Casimir bounds for a Heisenberg magnet in a field on an infinite decorated chain of three sites per cell

Site i has spin sᵢ and spin vector Sᵢ (ħ = 1). H is the sum of h over all shifts of the site numbers by multiples of 3. Enclose the ground-state energy per cell, e₀, for
  h = S₁·S₂ + S₁·S₃ + S₁·S₄ + S₂·S₅ + S₂·S₆ + S₃·S₄ − 5(S₁ᶻ + S₂ᶻ + S₃ᶻ), with spin 1 on sites 1 and 3; 1/2 on site 2

Bounds are rounded outwards (lower ones down, upper ones up). Percentages come from the rounded numbers as printed.

Giving each term its own lowest eigenvalue, e₀ ≥ −85/4. Larger blocks can do better, and the addition of angular momenta solves some of them. Translates of a term count as the same term.

If the spins of two groups of sites add up to p ≥ q, the scalar product of their spin vectors is at least −q(p + 1). Two groups of sites whose spins add up to p and q have, at total spin S, a scalar product of at least [S(S+1) − p(p+1) − q(q+1)]/2. When a block's field μ equals one of its allowed values of S, S(S+1)/2 − μS is least there. Allowing single bonds to take shares of the field, write h as the sum of the left sides in
  S₄·S₁ ≥ −1·2 = −2
  S₄·S₃ − 2(S₃ + S₄)ᶻ ≥ (6 − 2·2)/2 − 4 = −3
  S₁·S₂ − (3/2)(S₁ + S₂)ᶻ ≥ (15/4 − 2 − 3/4)/2 − 9/4 = −7/4
  (1/2)[S₁·S₃ − (S₁ + S₃)ᶻ] ≥ (1/2)[(2 − 2·2)/2 − 1] = −1
  (1/2)[S₁·S₃ − 2(S₁ + S₃)ᶻ] ≥ (1/2)[(6 − 2·2)/2 − 4] = −3/2
  S₅·S₂ − (S₂ + S₅)ᶻ ≥ (2 − 2·(3/4))/2 − 1 = −3/4
  S₂·S₆ − (3/2)(S₂ + S₆)ᶻ ≥ (15/4 − 3/4 − 2)/2 − 9/4 = −7/4
The shared terms add up: −1·2 − 1·(3/2) − 1/2 − (1/2)·2 = −5 for S₁ᶻ; −1·2 − 1/2 − (1/2)·2 − 1·(3/2) = −5 for S₃ᶻ; −1·(3/2) − 1·2 − 1·(3/2) = −5 for S₂ᶻ; 1/2 + 1/2 = 1 for S₁·S₃. So e₀ ≥ −47/4 = −11.75.

Allowing stars (a site with some of its neighbours), write h as the sum of the left sides in
  (1/5)[S₄·S₁ − (S₁ + S₄)ᶻ] ≥ (1/5)[(2 − 2·2)/2 − 1] = −2/5
  S₅·S₂ − (S₂ + S₅)ᶻ ≥ −3/4
  (4/5)[S₂·S₆ − (3/2)(S₂ + S₆)ᶻ] ≥ (4/5)[(15/4 − 3/4 − 2)/2 − 9/4] = −7/5
  (4/5)[S₄·(S₁ + S₅) − (3/2)(S₁ + S₄ + S₅)ᶻ] ≥ (4/5)[(15/4 − 2 − 15/4)/2 − 9/4] = −13/5
  (1/5)[S₄·(S₃ + S₅) − (3/2)(S₃ + S₄ + S₅)ᶻ] ≥ (1/5)[(15/4 − 2 − 15/4)/2 − 9/4] = −13/20
  (4/5)[S₄·(S₃ + S₆) − 2(S₃ + S₄ + S₆)ᶻ] ≥ (4/5)[(6 − 2 − 6)/2 − 4] = −4
  (1/5)[S₆·(S₂ + S₄) − (3/2)(S₂ + S₄ + S₆)ᶻ] ≥ −13/20
Here 1/5 + 4/5 = 1 for S₁·S₄, S₃·S₄; −(1/5)·2 − (4/5)·3 − (1/5)·(3/2) − (4/5)·2 − (1/5)·(3/2) = −5 for S₁ᶻ; −1·2 − (4/5)·(3/2) − (4/5)·(3/2) − (1/5)·(3/2) − (1/5)·(3/2) = −5 for S₂ᶻ; 4/5 + 1/5 = 1 for S₂·S₆, S₁·S₂, S₁·S₃; −(4/5)·(3/2) − (1/5)·(3/2) − (4/5)·4 − (1/5)·(3/2) = −5 for S₃ᶻ. So e₀ ≥ −10.45.

Over all pairs of a group with total spin S, Σ Sᵢ·Sⱼ = [S(S+1) − Σ sᵢ(sᵢ+1)]/2. Allowing fully connected groups, write h as the sum of the left sides in
  (1/2)(−S₃ᶻ) ≥ −1/2
  (4/15)S₁·S₂ ≥ −(4/15)·(1/2)·2 = −4/15
  (1/3)[S₁·S₂ − (3/2)(S₁ + S₂)ᶻ] ≥ (1/3)[(15/4 − 2 − 3/4)/2 − 9/4] = −7/12
  S₅·S₂ − (S₂ + S₅)ᶻ ≥ −3/4
  S₂·S₆ − (3/2)(S₂ + S₆)ᶻ ≥ −7/4
  (1/5)[S₄·(S₁ + S₅) − (3/2)(S₁ + S₄ + S₅)ᶻ] ≥ −13/20
  (1/5)[S₄·(S₃ + S₅ + S₆) − (7/2)(S₃ + S₄ + S₅ + S₆)ᶻ] ≥ (1/5)[(63/4 − 2 − 35/4)/2 − 49/4] = −39/20
  (4/5)[S₁·S₃ + S₁·S₄ + S₃·S₄ − 2(S₁ + S₃ + S₄)ᶻ] ≥ (4/5)[(6 − 3·2)/2 − 4] = −16/5
Here −1/2 − 1·(3/2) − (1/5)·7 − (4/5)·2 = −5 for S₃ᶻ; 4/15 + 1/3 + 1/5 + 1/5 = 1 for S₁·S₂; −(1/3)·(3/2) − (1/5)·3 − (1/5)·(7/2) − (4/5)·4 = −5 for S₁ᶻ; −(1/3)·(3/2) − 1·2 − 1·(3/2) − (1/5)·(3/2) − (1/5)·(7/2) = −5 for S₂ᶻ; 1/5 + 4/5 = 1 for S₁·S₄, S₃·S₄, S₁·S₃. So e₀ ≥ −9.65.

Allowing bipartite blocks (two groups with every bond between them), write h as the sum of the left sides in
  (17/28)[S₅·S₂ − (S₂ + S₅)ᶻ] ≥ (17/28)[(2 − 2·(3/4))/2 − 1] = −51/112
  S₂·S₆ − (3/2)(S₂ + S₆)ᶻ ≥ −7/4
  (3/56)[S₄·(S₃ + S₅ + S₆) − (5/2)(S₃ + S₄ + S₅ + S₆)ᶻ] ≥ (3/56)[(35/4 − 2 − 35/4)/2 − 25/4] = −87/224
  (15/56)[S₄·(S₃ + S₅ + S₆) − (7/2)(S₃ + S₄ + S₅ + S₆)ᶻ] ≥ (15/56)[(63/4 − 2 − 35/4)/2 − 49/4] = −585/224
  (1/28)S₅·(S₂ + S₄ + S₈) ≥ −(1/28)·(1/2)·3 = −3/56
  (19/28)[S₁·S₃ + S₁·S₄ + S₃·S₄ − 2(S₁ + S₃ + S₄)ᶻ] ≥ (19/28)[(6 − 3·2)/2 − 4] = −19/7
  (1/28)[(S₁ + S₅)·(S₂ + S₄) − (S₁ + S₂ + S₄ + S₅)ᶻ] ≥ (1/28)[(2 − 2·(15/4))/2 − 1] = −15/112
  (2/7)[(S₁ + S₅)·(S₂ + S₄) − 2(S₁ + S₂ + S₄ + S₅)ᶻ] ≥ (2/7)[(6 − 2·(15/4))/2 − 4] = −19/14
Here 17/28 + (1/28)·2 + 1/28 + 2/7 = 1 for S₂·S₅; −(17/28)·2 − 1·(3/2) − (3/56)·(5/2) − (15/56)·(7/2) − (1/28)·2 − (2/7)·4 = −5 for S₂ᶻ; −1·(3/2) − (3/56)·5 − (15/56)·7 − (19/28)·2 = −5 for S₃ᶻ; 3/56 + 15/56 + 19/28 = 1 for S₃·S₄, S₁·S₃; 3/56 + 15/56 + 1/28 + (1/28)·2 + (2/7)·2 = 1 for S₁·S₂; −(3/56)·(5/2) − (15/56)·(7/2) − (19/28)·4 − (1/28)·2 − (2/7)·4 = −5 for S₁ᶻ; 19/28 + 1/28 + 2/7 = 1 for S₁·S₄. So e₀ ≥ −265/28 ≥ −9.4643.

For an upper bound, take the state, repeated every six sites, with
  S₇ and S₄ + S₆ + S₈ + S₉ (spin 7/2) coupled to spin 7/2 up, with scalar product −1 and ⟨S₄ᶻ⟩ = ⟨S₆ᶻ⟩ = ⟨S₉ᶻ⟩ = 59/63, ⟨S₇ᶻ⟩ = 2/9, ⟨S₈ᶻ⟩ = 59/126
  S₅ᶻ = 1/2
In a group of sites at its largest spin p, Sᵢ acts as sᵢ/p times the group's spin, and an inner bond gives sᵢsⱼ. The moments follow from a rule: if spins p and q are coupled to total spin S with Sᶻ = S, the first has the mean z component [S(S+1) + p(p+1) − q(q+1)]/(2S + 2). A bond between separate factors of the state gives ⟨Sᵢᶻ⟩⟨Sⱼᶻ⟩. Two cells give e₀ ≤ [−1/7 − 2/7 + (2/9)·(59/63) + (59/126)·(1/2) + (59/126)·(59/63) + (59/63)·(59/63) + (59/63)·(1/2) + 1 − 2/7 + (1/2)·(59/126) + (1/2)·(59/63) − 2/7 − 5·4]/2 ≤ −8.5357.

Hence −9.4643 ≤ e₀ ≤ −8.5357, a gap of 11% of the trial energy's depth below the spectrum's mean (at 0). A ring of 9 sites gives −8.668 (uncertified).